The zero-point energy of springs on a square pyramid

Each site has a position x and a momentum p = −i∂/∂x. Enclose the lowest eigenvalue E₀ of
  (a) 2H = Σ pᵢ² + x₁² + x₂² + x₃² + x₄² + 4x₅² + 2(x₁ − x₂)² + 2(x₁ − x₄)² + 4(x₁ − x₅)² + 2(x₂ − x₃)² + 4(x₂ − x₅)² + 2(x₃ − x₄)² + 4(x₃ − x₅)² + 4(x₄ − x₅)²
  (b) 2H = Σ pᵢ² + x₁² + x₂² + x₃² + x₄² + 3x₅² + (x₁ − x₂)² + (x₁ − x₄)² + 4(x₁ − x₅)² + (x₂ − x₃)² + 4(x₂ − x₅)² + (x₃ − x₄)² + 4(x₃ − x₅)² + 4(x₄ − x₅)²
  (c) 2H = Σ pᵢ² + 2x₁² + 2x₂² + 2x₃² + 2x₄² + 4x₅² + (x₁ − x₂)² + (x₁ − x₄)² + (x₁ − x₅)² + (x₂ − x₃)² + (x₂ − x₅)² + (x₃ − x₄)² + (x₃ − x₅)² + (x₄ − x₅)²

Bounds are rounded outwards (lower ones down, upper ones up), and the rounded matrix W has its diagonal lowered where the proof needs it. Percentages come from the rounded numbers as printed.

(a) The potential is xᵀKx/2, with K = [[9, −2, 0, −2, −4], [−2, 9, −2, 0, −4], [0, −2, 9, −2, −4], [−2, 0, −2, 9, −4], [−4, −4, −4, −4, 20]]. Dropping the springs gives E₀ ≥ 3, and a product of Gaussians gives E₀ ≤ ½Σ√Kᵢᵢ = 6 + √5 ≤ 8.2361. The exact answer is ½ tr √K, so let W be a rounded, symmetric √K. With A = ∇ + Wx and R = K − W², 2H = A†·A + ΣWᵢᵢ + xᵀRx. If R is diagonally dominant then R ⪰ 0, and ½ tr W is a lower bound. The energy of the state exp(−xᵀWx/2) exceeds that by ¼ tr(RW⁻¹), which is at most (tr R)/(4w) if W ⪰ w > 0.

Keeping only the diagonal and the bonds, take W = [[2.5, −0.4, 0, −0.4, −0.7], [−0.4, 2.5, −0.4, 0, −0.7], [0, −0.4, 2.5, −0.4, −0.7], [−0.4, 0, −0.4, 2.5, −0.7], [−0.7, −0.7, −0.7, −0.7, 4.1]].
Then R = [[1.94, −0.49, −0.81, −0.49, 0.06], [−0.49, 1.94, −0.49, −0.81, 0.06], [−0.81, −0.49, 1.94, −0.49, 0.06], [−0.49, −0.81, −0.49, 1.94, 0.06], [0.06, 0.06, 0.06, 0.06, 1.23]], whose diagonal dominates by 0.09, 0.09, 0.09, 0.09, 0.99. So E₀ ≥ 7.05. Gershgorin's discs give w = 1, and E₀ ≤ 7.05 + 8.99/(4·1) = 9.2975, which does not improve on the earlier upper bound.

Take W = [[2.8, −0.45, −0.15, −0.45, −0.65], [−0.45, 2.8, −0.45, −0.15, −0.65], [−0.15, −0.45, 2.8, −0.45, −0.65], [−0.45, −0.15, −0.45, 2.8, −0.65], [−0.65, −0.65, −0.65, −0.65, 4.2]].
Then R = [[0.31, −0.0375, 0.0125, −0.0375, −0.1325], [−0.0375, 0.31, −0.0375, 0.0125, −0.1325], [0.0125, −0.0375, 0.31, −0.0375, −0.1325], [−0.0375, 0.0125, −0.0375, 0.31, −0.1325], [−0.1325, −0.1325, −0.1325, −0.1325, 0.67]], whose diagonal dominates by 0.09, 0.09, 0.09, 0.09, 0.14. So E₀ ≥ 7.7. Gershgorin's discs give w = 1.1, and E₀ ≤ 7.7 + 1.91/(4·1.1) = 3579/440 ≤ 8.1341.

Hence 7.7 ≤ E₀ ≤ 8.1341, a gap of 8.5% of the upper bound on what the springs add (8.1341 − 3 = 5.1341). Numerically (uncertified) E₀ ≈ 7.8442, so the upper bound has 67% of the slack.

(b) Now K = [[7, −1, 0, −1, −4], [−1, 7, −1, 0, −4], [0, −1, 7, −1, −4], [−1, 0, −1, 7, −4], [−4, −4, −4, −4, 19]]. Without springs, E₀ ≥ 2 + √3/2 ≥ 2.8660, and a product of Gaussians gives E₀ ≤ ½Σ√Kᵢᵢ = 2√7 + √19/2 ≤ 7.4710.

Keeping only the diagonal and the bonds, take W = [[2.3, −0.3, 0, −0.3, −0.7], [−0.3, 2.3, −0.3, 0, −0.7], [0, −0.3, 2.3, −0.3, −0.7], [−0.3, 0, −0.3, 2.3, −0.7], [−0.7, −0.7, −0.7, −0.7, 4]].
Then R = [[1.04, −0.11, −0.67, −0.11, −0.01], [−0.11, 1.04, −0.11, −0.67, −0.01], [−0.67, −0.11, 1.04, −0.11, −0.01], [−0.11, −0.67, −0.11, 1.04, −0.01], [−0.01, −0.01, −0.01, −0.01, 1.04]], whose diagonal dominates by 0.14, 0.14, 0.14, 0.14, 1. So E₀ ≥ 6.6. Gershgorin's discs give w = 1, and E₀ ≤ 6.6 + 5.2/(4·1) = 7.9, which does not improve on the earlier upper bound.

Take W = [[2.4, −0.3, −0.15, −0.3, −0.65], [−0.3, 2.4, −0.3, −0.15, −0.65], [−0.15, −0.3, 2.4, −0.3, −0.65], [−0.3, −0.15, −0.3, 2.4, −0.65], [−0.65, −0.65, −0.65, −0.65, 4]].
Then R = [[0.615, −0.0725, 0.1175, −0.0725, −0.3275], [−0.0725, 0.615, −0.0725, 0.1175, −0.3275], [0.1175, −0.0725, 0.615, −0.0725, −0.3275], [−0.0725, 0.1175, −0.0725, 0.615, −0.3275], [−0.3275, −0.3275, −0.3275, −0.3275, 1.31]], whose diagonal dominates by 0.025, 0.025, 0.025, 0.025, 0. So E₀ ≥ 6.8. Gershgorin's discs give w = 1, and E₀ ≤ 6.8 + 3.77/(4·1) = 7.7425, which does not improve on the earlier upper bound.

Hence 6.8 ≤ E₀ ≤ 7.4710, a gap of 15% of the upper bound on what the springs add (7.471 − 2.866 = 4.605). Numerically E₀ ≈ 7.1095, so the upper bound has 54% of the slack.

(c) Now K = [[5, −1, 0, −1, −1], [−1, 5, −1, 0, −1], [0, −1, 5, −1, −1], [−1, 0, −1, 5, −1], [−1, −1, −1, −1, 8]]. Without springs, E₀ ≥ 1 + 2√2 ≥ 3.8284, and a product of Gaussians gives E₀ ≤ ½Σ√Kᵢᵢ = √2 + 2√5 ≤ 5.8864.

Take W = [[2, −0.2, 0, −0.2, −0.2], [−0.2, 2, −0.2, 0, −0.2], [0, −0.2, 2, −0.2, −0.2], [−0.2, 0, −0.2, 2, −0.2], [−0.2, −0.2, −0.2, −0.2, 2.6]].
Then R = [[0.88, −0.24, −0.12, −0.24, −0.16], [−0.24, 0.88, −0.24, −0.12, −0.16], [−0.12, −0.24, 0.88, −0.24, −0.16], [−0.24, −0.12, −0.24, 0.88, −0.16], [−0.16, −0.16, −0.16, −0.16, 1.08]], whose diagonal dominates by 0.12, 0.12, 0.12, 0.12, 0.44. So E₀ ≥ 5.3. Gershgorin's discs give w = 1.4, and E₀ ≤ 5.3 + 4.6/(4·1.4) = 857/140 ≤ 6.1215, which does not improve on the earlier upper bound.

Take W = [[2.1, −0.25, −0.05, −0.25, −0.2], [−0.25, 2.1, −0.25, −0.05, −0.2], [−0.05, −0.25, 2.1, −0.25, −0.2], [−0.25, −0.05, −0.25, 2.1, −0.2], [−0.2, −0.2, −0.2, −0.2, 2.65]].
Then R = [[0.4225, −0.015, 0.045, −0.015, −0.16], [−0.015, 0.4225, −0.015, 0.045, −0.16], [0.045, −0.015, 0.4225, −0.015, −0.16], [−0.015, 0.045, −0.015, 0.4225, −0.16], [−0.16, −0.16, −0.16, −0.16, 0.8175]], whose diagonal dominates by 0.1875, 0.1875, 0.1875, 0.1875, 0.1775. So E₀ ≥ 5.525. Gershgorin's discs give w = 1.35, and E₀ ≤ 5.525 + 2.5075/(4·1.35) ≤ 5.9894, which does not improve on the earlier upper bound.

Hence 5.525 ≤ E₀ ≤ 5.8864, a gap of 18% of the upper bound on what the springs add (5.8864 − 3.8284 = 2.058). Numerically E₀ ≈ 5.7919, so the lower bound has 74% of the slack.